Boundary terms in a cluster bound for the Hubbard model on the ladder with decorated rungs at n = 1

Spin-½ electrons move on an infinite one-dimensional lattice with sites A, B and C in each cell. Each cell's bonds, with the far end's cell offset in brackets, are of two types:
  α (legs): A–A(1), C–C(1)
  β (rungs): A–B, B–C
Coordination numbers are 3 for A and C, and 2 for B.

  H = −Σ_bonds t T_ij + Σ_sites (U/2) q_i²,

with T_ij = Σ_σ (c†_iσ c_jσ + h.c.) and q_i = n_i − 1. Here t = 1 and U = 8. There is n = 1 electron per site, and e is the ground-state energy per site.

Take the cluster A0 A1 B1 A2 B2 A3, with sites numbered 1 to 6 in that order. Sites are named by position, so B1 is site B of cell 1. Which equalities between the means of equivalent operators raise its lower bound on e most, once the weights of H's own terms are optimized?

Bounds are rounded outwards (lower ones down, upper ones up). Gaps and percentages come from the printed numbers.

Averaging a ground state over the lattice's symmetries keeps its energy and gives equivalent terms equal means. The equivalent sites are A ~ C. So if a cluster operator h has the same total coefficient, for each type of term, as one cell of H, then 3e = ⟨h⟩, which is at least the lowest level λ of h over all sectors of particle number and Sᶻ. Particle–hole symmetry makes a chemical potential unnecessary. A cluster's means refer to the lowest state of h, or to a mixture if there are several. The cluster has the bonds α 12 24 46, β 23 45. Equal weights give
  h = −(2/3)(T_12 + T_24 + T_46) − (T_23 + T_45) + 2(q_1² + q_2² + q_3² + q_4² + q_5² + q_6²),
and e ≥ −0.69151. The largest sector has 400 states. Some of the means that should agree are (uncertified)
  q_1² 0.045, q_2² 0.188;
  T_12 0.555, T_24 0.412.
The optimized weights round to
  h = −0.95(T_12 + T_46)/2 − 1.05 T_24 − 2(T_23 + T_45)/2 + 0.01(q_1² + q_6²)/2 + 7.99(q_2² + q_4²)/2 + 4(q_3² + q_5²)/2.
With 0, 1, 2, … electrons the lowest levels are about 12.00, 6.62, 2.54, 0.36, −1.53, −1.564, −1.596, −1.564, −1.53, 0.36, 2.54, 6.62, 12.00. The proved minimum gives e ≥ −1.59583/3 ≥ −0.53195. A separate certificate, not shown, has less rounded coefficients, and its own minimum over all particle numbers gives −0.53194.

Upper bounds come from trial states. Uncorrelated sites, filled at random so as to minimize just the on-site terms, have energy 0. A Hartree–Fock state in a doubled cell (local spins up to 0.47, hardly any net spin) gives e ≤ −0.32463. Matrix-product states of bond dimension 16, 40 and 100 give e ≤ −0.38806, −0.40044 and −0.40195. A gap is the distance from a lower bound to −0.40195, relative to the energy 0.40195 gained over the uncorrelated sites.

If operators F and G are equivalent in the lattice, a multiple of F − G may be added to h, and the best one forces ⟨F⟩ = ⟨G⟩. Below, operators are averaged over the permutations generated by (1 6)(2 4)(3 5). We write S_i for the spin at i, X_ij = Σ_σ (c†_iσ c_jσ + h.c.)(n_i,−σ − ½), Y_ij = Σ_σ (c†_iσ c_jσ + h.c.)(n_i,−σ − n_j,−σ)², S_ij = ½ c†_i σ c_j + h.c. (σ being the Pauli matrices) and R_kij = c†_k↑ c†_k↓ (c_i↓ c_j↑ + c_j↓ c_i↑) + h.c. For the five types of operator whose means disagree most, among simple ones on up to three orbitals, imposing just the most violated relation gives
  S_2·S_34 − S_2·S_13, with mean 0.039: e ≥ −0.53086;
  X_13 − X_25, with mean 0.030: e ≥ −0.53005;
  q_3² T_12 − q_3² T_24, with mean 0.012: e ≥ −0.53129;
  X_14 − X_26, with mean 0.011: e ≥ −0.53173;
  X_34 − X_31, with mean 0.010: e ≥ −0.53173.
Each step below makes such trials and keeps the best, reoptimizing all coefficients. An arrow is a translation, and ~ another symmetry.
step | F | G | their sites | ⟨F⟩, ⟨G⟩ before | both after | lower bound | its rise as a share of the starting gap
1 | X_13 | X_25 | A0 B1 → A1 B2 | 0.085, 0.055 | 0.063 | −0.53005 | 1.5%
2 | X_14 | X_26 | A0 A2 → A1 A3 | −0.001, −0.020 | −0.011 | −0.52936 | 0.5%
3 | q_2 T_13 | q_2 T_34 | A1 A0 B1 ~ A1 B1 A2 | −0.084, −0.095 | −0.088 | −0.52684 | 1.9%
4 | R_234 | R_213 | A1 B1 A2 ~ A1 A0 B1 | 0.092, 0.085 | 0.087 | −0.52561 | 0.9%
5 | Y_12 | Y_24 | A0 A1 → A1 A2 | 0.377, 0.363 | 0.372 | −0.52515 | 0.4%
6 | S_2·S_34 | S_2·S_13 | A1 B1 A2 ~ A1 A0 B1 | −0.105, −0.122 | −0.110 | −0.52453 | 0.5%
7 | X_31 | X_34 | B1 A0 ~ B1 A2 | 0.010, 0.006 | 0.008 | −0.52433 | 0.2%
8 | S_2·S_56 | S_1·S_34 | A1 B2 A3 → A0 B1 A2 | −0.017, −0.021 | −0.019 | −0.52424 | 0.1%
9 | R_256 | R_134 | A1 B2 A3 → A0 B1 A2 | −0.001, −0.004 | −0.002 | −0.52409 | 0.1%

At step 4 the largest mismatch, 0.019 between S_2·S_4 and S_1·S_2, would have gained 0.00034, against 0.00123 for the one kept.

Optimizing the weights of H's terms imposes 2 relations and gives −0.53194. Whole families, with P_ij = c†_i↑ c†_i↓ c_j↓ c_j↑ + h.c., add to that:
family | more relations | lower bound | share of that gap closed
+ q_k² S_i·S_j | 5 | −0.52919 | 2.1%
+ X_ij | 3 | −0.52922 | 2.1%
+ P_ij | 2 | −0.53005 | 1.5%
+ R_kij | 2 | −0.53012 | 1.4%
+ q_i q_j | 2 | −0.53031 | 1.3%
+ S_k·S_ij | 2 | −0.53051 | 1.1%
+ q_k T_ij | 2 | −0.53054 | 1.1%
+ q_k² T_ij | 3 | −0.53110 | 0.6%
+ q_i² q_j² | 2 | −0.53131 | 0.5%
+ S_i·S_j | 2 | −0.53179 | 0.1%
+ the families on up to two orbitals together | 12 | −0.52475 | 5.5%
+ the families on up to three orbitals together | 26 | −0.52327 | 6.7%
The first eight families' largest mismatches at the optimized weights are q_1² S_2·S_3 −0.048 against q_2² S_4·S_5 −0.058; X_13 0.085 against X_25 0.055; P_25 −0.004 against P_13 −0.010; R_256 −0.002 against R_134 −0.008; q_2 q_5 −0.004 against q_1 q_3 −0.010; S_2·S_34 −0.116 against S_2·S_13 −0.155; q_2 T_56 −0.002 against q_1 T_34 −0.008; q_3² T_12 0.055 against q_3² T_24 0.043.
The family Y_ij, with one relation, gains next to nothing alone and has no row. The last row took 0.5 s from a warm start, and the nine chosen relations reach 91% of its gain over their starting point.

The gap 0.12132 of the best bound splits among the terms of H by the difference of their uncertified means:
term | coefficient per site | mean in the bound | in the best trial state | part of the gap
q_i² on A and C | 8/3 | 0.1274 | 0.0984 | −0.0773
q_i² on B | 4/3 | 0.0861 | 0.0776 | −0.0113
T_ij on α bonds | −2/3 | 0.4487 | 0.5167 | −0.0453
T_ij on β bonds | −2/3 | 1.0178 | 0.6349 | 0.2553
These approximate parts add up to 0.1214.

Result: −0.52327 ≤ e ≤ −0.40195, a gap of 30%. The lower bound comes from adding the families on up to three orbitals together, by a separate certificate that is not shown. The best mean-field energy found, −0.32463, is too high by 0.07732 to 0.19864.